Ising model on the stacked triangular lattice, with J₁, J₂, J₃′, J₄ and h

The infinite stacked triangular lattice consists of the integer points (x, y, z), with metric R² = x² + xy + y² + 2z². Each site has a spin σ = ±1, and H = Σ J σᵢσⱼ − Σ h σᵢ, counting each pair once, with couplings labelled by symmetry class.

class | R² | example | pairs per site
1 | 1 | (0,0,0) to (1,0,0) | 3
2 | 2 | (0,0,0) to (0,0,1) | 1
3′ | 3 | (0,0,0) to (1,1,0), Δz = 0 | 3
4 | 4 | (0,0,0) to (2,0,0) | 3

Bound the ground-state energy per site, E₀, for (J₁, J₂, J₃′, J₄, h) = (3, −2, 1, 1, 4), (6, −3, 2, 1, 21), (10, −3, 7, 9, 108), (3, 1, 1, 2, 32), (6, 3, 4, 5, 3) and (5, −5, 1, 5, 55).

With spatial averages M = ⟨σ⟩ and C = ⟨σᵢσⱼ⟩, the energy per site is E = 3J₁C₁ + J₂C₂ + 3J₃′C₃′ + 3J₄C₄ − hM. An inequality that holds in every state of a small cluster can be averaged over all the cluster's symmetry images. That makes it a linear constraint on these moments in any configuration, periodic or not. Below, a, b, c, … are the values on a cluster's sites, in order, and brackets give the classes of their pairs. Each step adds a constraint that the last optimum violates, and minimizes E again. The steps were picked from a wider search, with the final certificate known.

For (3, −2, 1, 1, 4), E = −4M + 9C₁ − 2C₂ + 3C₃′ + 3C₄. Term by term, E ≥ −21 at the moments (M, C₁, C₂, C₃′, C₄) = (1, −1, 1, −1, −1).
On the pair a (0,0,0), b (2,0,0) [in class 4], L₁ = ⟨(1−a)(1−b)⟩ = 1 − 2M + C₄ ≥ 0. It was −2 at the last optimum; now linear programming gives E ≥ −17 at (0, −1, 1, −1, −1).
On the equilateral triangle a (0,0,0), b (1,0,0), c (0,1,0) [all pairs in class 1], ⟨(a+b+c)²⟩ = 3 + 6C₁ ≥ 1, as the sum is odd, so L₂ = 1 + 3C₁ ≥ 0. It was −2; now E ≥ −11 at (0, −1/3, 1, −1, −1).
On (2,0,0), (0,1,0), (1,2,0) [all pairs in class 3′], (a+b+c)² ≥ 1 gives L₃ = 1 + 3C₃′ ≥ 0. It was −2; now E ≥ −9 at (0, −1/3, 1, −1/3, −1).
On (0,0,0), (2,0,0), (0,2,0) [all pairs in class 4], (a+b+c)² ≥ 1 gives L₄ = 1 + 3C₄ ≥ 0. It was −2; now E ≥ −25/3 at (1/3, −1/3, 1, −1/3, −1/3).
On a (0,0,0), b (1,0,0), c (2,0,0), d (0,1,0), e (1,1,0) [ab, ad, bc, bd, be, ce, de in class 1; ae, cd in 3′; ac in 4], ⟨(a+b+c+d+e)²⟩ = 5 + 14C₁ + 4C₃′ + 2C₄ ≥ 1, so L₅ = 2 + 7C₁ + 2C₃′ + C₄ ≥ 0. It was −4/3; now E ≥ −7 at (1, −1/3, 1, −1/3, 1).
On a (0,0,0), b (1,0,0), c (2,0,0), d (0,1,0), e (1,1,0), f (0,2,0) [ab, ad, bc, bd, be, ce, de, df, ef in 1; ae, bf, cd in 3′; ac, af, cf in 4], ⟨(a+b+c+d+e+f−1)²⟩ = 7 − 12M + 18C₁ + 6C₃′ + 6C₄ ≥ 1, so L₆ = 1 − 2M + 3C₁ + C₃′ + C₄ ≥ 0. It was −4/3; now E ≥ −107/21 at (−1/21, −1/7, 1, −1/3, −1/3).
On a (0,0,0), b (1,0,0), c (2,0,0), d (0,1,0), e (0,2,0) [ab, ad, bc, bd, de in 1; be, cd in 3′; ac, ae, ce in 4], ⟨(a+b+c+d+e)²⟩ = 5 + 10C₁ + 4C₃′ + 6C₄ ≥ 1, so L₇ = 2 + 5C₁ + 2C₃′ + 3C₄ ≥ 0. It was −8/21; now E ≥ −5 at (0, −1/3, 1, 1/3, −1/3).
The certificate is E + 5 = (1/4)L₅ + 2L₆ + (1/4)L₇ + 2(1 − C₂), in which no term is negative. From above, a search of periodic cells suggests σ = −1 only where x − y ≡ 0, 1 mod 4 (4-site cell). Per cell 8 of 12, 0 of 4, 4 of 12 and 8 of 12 pairs are antiparallel, which matches the optimum, so E₀ = −5.
Relative to the ordering energy (a uniformly random configuration’s energy minus this one’s), 5, the gap went 320%, 240%, 120%, 80%, 67%, 40%, 1.9%, 0, and dropping one constraint reopens it to 4.4% (L₅), 40% (L₆) or 1.9% (L₇). For general couplings the multipliers are J₁ − 4J₃′ + J₄ on L₄, (12J₁ − 30J₃′ − h)/8 on L₅, h/2 on L₆, (42J₃′ − 12J₁ − h)/8 on L₇ and −J₂ on (1 − C₂). Varying h alone, the proof holds for 0 ≤ h ≤ 6. Above 6 the structure is beaten by σ = −1 only where x − y ≡ 0 mod 3 (3-site cell), with moments (1/3, −1/3, 1, 1, −1/3).

For (6, −3, 2, 1, 21), E = −21M + 18C₁ − 3C₂ + 6C₃′ + 3C₄. With L₁ to L₇, E ≥ −21 at (1, −1/3, 1, 1, 1).
On (0,0,0), (1,0,0) [in class 1], L₈ = ⟨(1−a)(1−b)⟩ = 1 − 2M + C₁ ≥ 0. It was −4/3; now E ≥ −15 at (1/3, −1/3, 1, −1/3, 1).
On the centred hexagon a (1,0,0), b (2,0,0), c (0,1,0), d (1,1,0), e (2,1,0), f (0,2,0), g (1,2,0) [ab, ac, ad, bd, be, cd, cf, de, df, dg, eg, fg in 1; ae, af, bc, bg, cg, ef in 3′; ag, bf, ce in 4], ⟨(a+b+c+2d+e+f+g−3)²⟩ = 19 − 48M + 36C₁ + 12C₃′ + 6C₄ ≥ 1, so L₉ = 3 − 8M + 6C₁ + 2C₃′ + C₄ ≥ 0. It was −4/3; now E ≥ −173/15 at (7/45, −11/45, 1, −1/3, 17/45).
On the sites of L₉, ⟨(a+b+c+2d+e+f+g−1)²⟩ = 11 − 16M + 36C₁ + 12C₃′ + 6C₄ ≥ 1, so L₁₀ = 5 − 8M + 18C₁ + 6C₃′ + 3C₄ ≥ 0. It was −68/45; now E ≥ −45/4 at (1/4, −1/3, 1, 0, 1).
The certificate is E + 45/4 = (39/16)L₉ + (3/16)L₁₀ + 3(1 − C₂). Take σ = −1 only at (0,0,0), (3,0,0), (1,1,0), (0,2,0), (2,2,0), (2,3,0), with periods (0,0,1), (4,0,0), (0,4,0) (16-site cell). Per cell 30 of 48, 0 of 16, 18 of 48 and 24 of 48 pairs are antiparallel, and the moments are (1/4, −1/4, 1, 1/4, 0), so E₀ = −45/4.
Relative to the ordering energy, 45/4, the gap went 87%, 33%, 2.5%, 0, and dropping one constraint reopens it to 29% (L₉) or 2.5% (L₁₀). The simpler choice of σ = −1 only where x − y ≡ 0 mod 3 (3-site cell) has moments (1/3, −1/3, 1, 1, −1/3), so the certificate's nonzero term is L₁₀ = 4/3, and it lies (3/16)·(4/3) = 1/4 above the lower bound.

For (10, −3, 7, 9, 108), E = −108M + 30C₁ − 3C₂ + 21C₃′ + 27C₄. With L₁ to L₁₀, E ≥ −187/3 at (7/9, 5/9, 1, −1/3, 5/9).
On (0,0,0), (1,1,0) [in class 3′], L₁₁ = ⟨(1−a)(1−b)⟩ = 1 − 2M + C₃′ ≥ 0. It was −8/9; now E ≥ −261/5 at (3/5, 1/5, 1, 1/5, 1/5).
On the regular hexagon a (1,0,0), b (2,0,0), c (0,1,0), d (2,1,0), e (0,2,0), f (1,2,0) [ab, ac, bd, ce, df, ef in 1; ad, ae, bc, bf, cf, de in 3′; af, be, cd in 4], ⟨(a+b+c+d+e+f−3)²⟩ = 15 − 36M + 12C₁ + 12C₃′ + 6C₄ ≥ 1, so L₁₂ = 7 − 18M + 6C₁ + 6C₃′ + 3C₄ ≥ 0. It was −4/5; now E ≥ −149/3 at (5/9, 1/9, 1, 1/3, 1/9).
On the sites of L₆, ⟨(a+b+c+d+e+f−3)²⟩ = 15 − 36M + 18C₁ + 6C₃′ + 6C₄ ≥ 1, so L₁₃ = 7 − 18M + 9C₁ + 3C₃′ + 3C₄ ≥ 0. It was −2/3; now E ≥ −49 at (2/3, 1/3, 1, 1/3, 1/3).
On the sites of L₉, ⟨(a+b+c+d+e+f+g−4)²⟩ = 23 − 56M + 24C₁ + 12C₃′ + 6C₄ ≥ 1, so L₁₄ = 11 − 28M + 12C₁ + 6C₃′ + 3C₄ ≥ 0. It was −2/3; now E ≥ −97/2 at (1/2, 1/6, 1, 1/6, 0).
The certificate is E + 97/2 = (123/8)L₁ + (19/8)L₁₂ + (3/4)L₁₃ + (3/4)L₁₄ + 3(1 − C₂). Take σ = −1 only where 2x − y ≡ 0, 1 mod 8 (8-site cell). Per cell 10 of 24, 0 of 8, 10 of 24 and 12 of 24 pairs are antiparallel, which matches the optimum, so E₀ = −97/2.
Relative to the ordering energy, 97/2, the gap went 29%, 7.6%, 2.4%, 1.0%, 0, and dropping one constraint reopens it to 42% (L₁), 6.5% (L₁₂), 0.44% (L₁₃) or 1.0% (L₁₄). As C₁ = 1/6 − (5/8)L₁ + (1/24)L₁₂ + (5/12)L₁₃ − (1/4)L₁₄, any configuration within ε of E₀ has 1/6 − (1/3)ε ≤ C₁ ≤ 1/6 + (5/9)ε.

For (3, 1, 1, 2, 32), E = −32M + 9C₁ + C₂ + 3C₃′ + 6C₄. With L₁ to L₁₄, E ≥ −113/7 at (5/7, 3/7, −1, 3/7, 3/7).
On (0,0,0), (0,0,1) [in class 2], L₁₅ = ⟨(1−a)(1−b)⟩ = 1 − 2M + C₂ ≥ 0. It was −10/7; now E ≥ −103/7 at (5/7, 3/7, 3/7, 3/7, 3/7).
The certificate is E + 103/7 = (33/7)L₁ + (27/7)L₈ + (3/7)L₁₁ + (3/7)L₁₄ + L₁₅. Take σ = −1 only where 2x − y − 2z ≡ 0 mod 7 (7-site cell). Per cell 6 of 21, 2 of 7, 6 of 21 and 6 of 21 pairs are antiparallel, which matches the optimum, so E₀ = −103/7.
Relative to the ordering energy, 103/7, the gap went 9.7%, 0, and dropping one constraint reopens it to 43% (L₁), 8.7% (L₈), 1.9% (L₁₁), 1.9% (L₁₄) or 9.7% (L₁₅). For general couplings the multipliers are (24J₄ + 3h − 18J₁ − 6J₂ − 18J₃′)/14 on L₁, (6h − 15J₁ − 12J₂ − 36J₃′ − 36J₄)/7 on L₈, (3J₃′ + 3h − 18J₁ − 6J₂ − 18J₄)/7 on L₁₁, (6J₁ + 2J₂ + 6J₃′ + 6J₄ − h)/14 on L₁₄ and J₂ on L₁₅. Varying h alone, the proof holds for 31 ≤ h ≤ 38. Below 31 the structure is beaten by σ = −1 only where x + 2y − z ≡ 0 mod 5 (5-site cell), with moments (3/5, 1/5, 1/5, 7/15, 1/5). Above 38 it is beaten by σ = +1 everywhere, with moments (1, 1, 1, 1, 1).

For (6, 3, 4, 5, 3), E = −3M + 18C₁ + 3C₂ + 12C₃′ + 15C₄. With L₁ to L₁₅, E ≥ −66/5 at (0, −1/15, −1, −1/3, −1/3).
On a (1,−1,0), b (0,0,0), c (2,0,0), d (0,1,0), e (1,1,0) [ab, bd, ce, de in 1; ac, ad, be, cd in 3′; ae, bc in 4], ⟨(a+b+c+d+e)²⟩ = 5 + 8C₁ + 8C₃′ + 4C₄ ≥ 1, so L₁₆ = 1 + 2C₁ + 2C₃′ + C₄ ≥ 0. It was −2/15; now E ≥ −38/3 at (0, −1/9, −1, −2/9, −1/3).
On the sites of L₉, ⟨(a+b+c+d+e+f+g)²⟩ = 7 + 24C₁ + 12C₃′ + 6C₄ ≥ 1, so L₁₇ = 1 + 4C₁ + 2C₃′ + C₄ ≥ 0. It was −2/9; now E ≥ −12 at (0, 0, −1, −1/3, −1/3).
The certificate is E + 12 = L₃ + (7/2)L₄ + (3/2)L₁₅ + (9/2)L₁₇ + (3/2)(1 + C₂). Take σ = −1 only where 3x + y + 4z ≡ 0, 1, 3, 6 mod 8 (8-site cell). Per cell 12 of 24, 8 of 8, 16 of 24 and 16 of 24 pairs are antiparallel, which matches the optimum, so E₀ = −12.
Relative to the ordering energy, 12, the gap went 10%, 5.6%, 0, and dropping one constraint reopens it to 33% (L₄), 4.2% (L₁₅) or 5.6% (L₁₇). Dropping just L₃ costs nothing. As M = −(1/2)L₁₅ + (1/2)(1 + C₂), any configuration within ε of E₀ has −(1/3)ε ≤ M ≤ (1/3)ε.

For (5, −5, 1, 5, 55), E = −55M + 15C₁ − 5C₂ + 3C₃′ + 15C₄. With L₁ to L₁₇, E ≥ −153/5 at (3/5, 1/5, 1, 7/15, 1/5).
The certificate is E + 153/5 = (123/10)L₁ + (33/5)L₈ + (4/5)L₁₃ + (1/10)L₁₄ + 5(1 − C₂). Take σ = −1 only where x − y ≡ 0 mod 5 (5-site cell). Per cell 6 of 15, 0 of 5, 4 of 15 and 6 of 15 pairs are antiparallel, which matches the optimum, so E₀ = −153/5.
Relative to the ordering energy, 153/5, dropping one constraint reopens the gap to 54% (L₁), 6.4% (L₈), 1.3% (L₁₃) or 0.22% (L₁₄). The simpler choice of σ = −1 only where x − y ≡ 0 mod 3 (3-site cell) has moments (1/3, −1/3, 1, 1, −1/3), so the certificate's nonzero term is L₁₄ = 8/3, and it lies (1/10)·(8/3) = 4/15 above the lower bound.

The searches whose results were kept took 0.7 s.